Thermal correlation of the spin-½ XYZ model on the square lattice at T = 16

The infinite square lattice has a site at each integer (x,y). Bonds join sites that differ by (1,0) or (0,1). Each site has Pauli matrices X, Y, Z, and H is the sum of −XᵢXⱼ + 2 YᵢYⱼ − 3 ZᵢZⱼ over bonds. Bound ⟨Z₁Z₂⟩, where spin 1 is on the site at (0,0) and spin 2 is on the site at (1,0), in any equilibrium state at temperature T = 16 that has all of H's symmetries.

Bounds are rounded outwards (lower ones down, upper ones up), unless marked "about". Gaps come from the printed numbers.

In equilibrium no local operator a can lower the free energy, which gives the energy–entropy balance ⟨a†[H,a]⟩/T ≥ ⟨a†a⟩ ln(⟨a†a⟩/⟨aa†⟩). The right side is convex, and so at least its tangent (1 + t)⟨a†a⟩ − c⟨aa†⟩ whenever c ≥ eᵗ.

Number the nearby sites 3 = (−1,0), 4 = (0,1), 5 = (0,−1), 6 = (2,0), 7 = (1,1), 8 = (1,−1). Then [H, X₁] = −4iZ₁Y₂ − 4iZ₁Y₃ − 6iY₁Z₂ − 6iY₁Z₃ − 4iZ₁Y₄ − 4iZ₁Y₅ − 6iY₁Z₄ − 6iY₁Z₅ and [H, Z₁] = 2iY₁X₂ + 2iY₁X₃ + 4iX₁Y₂ + 4iX₁Y₃ + 2iY₁X₄ + 2iY₁X₅ + 4iX₁Y₄ + 4iX₁Y₅, and so on. Symmetry, with complex conjugation, reduces the averages needed below to m₁ = ⟨Z₁Z₂⟩, m₂ = ⟨X₁X₂⟩, m₃ = ⟨Y₁Y₂⟩, m₄ = ⟨Z₂Z₃⟩, m₅ = ⟨Z₂Z₄⟩, m₆ = ⟨X₂X₃⟩, m₇ = ⟨X₂X₄⟩, m₈ = ⟨Y₂Y₃⟩ and m₉ = ⟨Y₂Y₄⟩. Each inequality is scaled to whole numbers.

For a lower bound:
a = X₁X₂ − Y₁Y₂ has ⟨a†a⟩ = 2 + 2m₁, ⟨aa†⟩ = 2 + 2m₁ and ⟨a†[H,a]⟩ = 72m₁ + 12m₂ − 24m₃ + 24m₄ + 48m₅, and with t = 0, c = 1 gives 6m₁ + m₂ − 2m₃ + 2m₄ + 4m₅ ≥ 0.
a = −iY₂ + X₁Z₂ + iY₁ has ⟨a†a⟩ = 3 − 2m₁ − 2m₂ − 2m₃, ⟨aa†⟩ = 3 + 2m₁ + 2m₂ − 2m₃ and ⟨a†[H,a]⟩ = −16 + 76m₁ + 36m₂ − 8m₃ − 12m₄ − 24m₅ − 4m₆ − 8m₇, and with t = 0, c = 1 gives −4 + 35m₁ + 25m₂ − 2m₃ − 3m₄ − 6m₅ − m₆ − 2m₇ ≥ 0.
a = −iY₂ − X₁Z₂ − iY₁ − Z₁X₂ has ⟨a†a⟩ = 4 − 4m₁ + 4m₂ + 4m₃, ⟨aa†⟩ = 4 + 4m₁ − 4m₂ + 4m₃ and ⟨a†[H,a]⟩ = −16 + 88m₁ + 8m₂ − 64m₃ − 24m₄ − 48m₅ + 8m₆ + 16m₇ − 16m₈ − 32m₉, and with t = −1/8, c = 23/26 gives −25 + 326m₁ − 170m₂ − 103m₃ − 39m₄ − 78m₅ + 13m₆ + 26m₇ − 26m₈ − 52m₉ ≥ 0.
a = X₂ − X₁ − iY₁Z₂ + iZ₁Y₂ has ⟨a†a⟩ = 4 − 4m₁ − 4m₂ − 4m₃, ⟨aa†⟩ = 4 + 4m₁ − 4m₂ + 4m₃ and ⟨a†[H,a]⟩ = −8 + 80m₁ + 32m₂ − 40m₃ − 24m₄ − 48m₅ − 8m₆ − 16m₇ + 16m₈ + 32m₉, and with t = 1/4, c = 9/7 gives −5 + 212m₁ + 26m₂ + 107m₃ − 21m₄ − 42m₅ − 7m₆ − 14m₇ + 14m₈ + 28m₉ ≥ 0.
Added with weights 210, 15, 5, 9, these make −230 + 5323m₁ − 31m₂ − 2m₃ − 9m₄ − 18m₅ − 13m₆ − 26m₇ − 4m₈ − 8m₉ ≥ 0. As no m exceeds 1 in size, m₁ ≥ 119/5323, about 0.022.

For an upper bound:
a = X₁X₂ + Y₁Y₂ has ⟨a†a⟩ = 2 − 2m₁, ⟨aa†⟩ = 2 − 2m₁ and ⟨a†[H,a]⟩ = 72m₁ + 12m₂ − 24m₃ − 24m₄ − 48m₅, and with t = 0, c = 1 gives 6m₁ + m₂ − 2m₃ − 2m₄ − 4m₅ ≥ 0.
a = X₂ + X₁ − iY₁Z₂ − iZ₁Y₂ has ⟨a†a⟩ = 4 + 4m₁ + 4m₂ − 4m₃, ⟨aa†⟩ = 4 − 4m₁ + 4m₂ + 4m₃ and ⟨a†[H,a]⟩ = 40 + 112m₁ + 64m₂ − 88m₃ + 24m₄ + 48m₅ + 8m₆ + 16m₇ + 16m₈ + 32m₉, and with t = 3/2, c = 9/2 gives 21 − 42m₁ + 24m₂ + 45m₃ + 3m₄ + 6m₅ + m₆ + 2m₇ + 2m₈ + 4m₉ ≥ 0.
a = −iY₂ + X₁Z₂ − iY₁ + Z₁X₂ has ⟨a†a⟩ = 4 + 4m₁ − 4m₂ + 4m₃, ⟨aa†⟩ = 4 − 4m₁ + 4m₂ + 4m₃ and ⟨a†[H,a]⟩ = 16 + 88m₁ + 8m₂ − 32m₃ + 24m₄ + 48m₅ − 8m₆ − 16m₇ − 16m₈ − 32m₉, and with t = 3/2, c = 9/2 gives 18 − 45m₁ + 57m₂ + 12m₃ + 3m₄ + 6m₅ − m₆ − 2m₇ − 2m₈ − 4m₉ ≥ 0.
a = −iY₂ − X₁Z₂ + iY₁ + Z₁X₂ has ⟨a†a⟩ = 4 + 4m₁ + 4m₂ − 4m₃, ⟨aa†⟩ = 4 − 4m₁ − 4m₂ − 4m₃ and ⟨a†[H,a]⟩ = 32 + 104m₁ + 56m₂ − 80m₃ + 24m₄ + 48m₅ + 8m₆ + 16m₇ + 16m₈ + 32m₉, and with t = 3/2, c = 9/2 gives 20 − 43m₁ − 49m₂ − 26m₃ + 3m₄ + 6m₅ + m₆ + 2m₇ + 2m₈ + 4m₉ ≥ 0.
The positive operator (1 − X₂X₄)(1 − Y₂Y₄) gives 1 − m₅ − m₇ − m₉ ≥ 0.
Added with weights 40, 8, 9, 15, 28, these make 658 − 1146m₁ + 10m₂ − 2m₃ + 16m₄ + 4m₅ + 14m₆ + 28m₈ + 28m₉ ≥ 0. As no m exceeds 1 in size, m₁ ≤ 380/573, about 0.663.

Imposing this for every a on k connected sites, at 12 equally spaced t up to ±1.1, with stationarity and positive density matrices on k + 1 sites, is a semidefinite program. Gaps are relative to a 14-site cluster's uncertified 0.20.
k | shapes of k sites | unknown averages | m₁ ≥ | m₁ ≤ | gap | time
1 | 1 | 3 | −0.185 | 1.000 | 593% | 0.1 s
2 | 1 | 9 | 0.048 | 0.628 | 290% | 0.2 s
3 | 2 | 90 | 0.075 | 0.486 | 206% | 3 s

At k = 3, the range is [−1.000, 1.000] without the balance inequalities, [0.072, 0.974] with only the negative t, [0.072, 0.487] with only the positive t, and [0.072, 0.555] with four t up to ±0.9. Leaving out stationarity gives [0.075, 0.490]. At other temperatures, with the t spaced to suit, it is [0.038, 0.061] at T = 64, [0.062, 0.159] at T = 32, [0.062, 0.954] at T = 8 and [0.037, 0.981] at T = 4.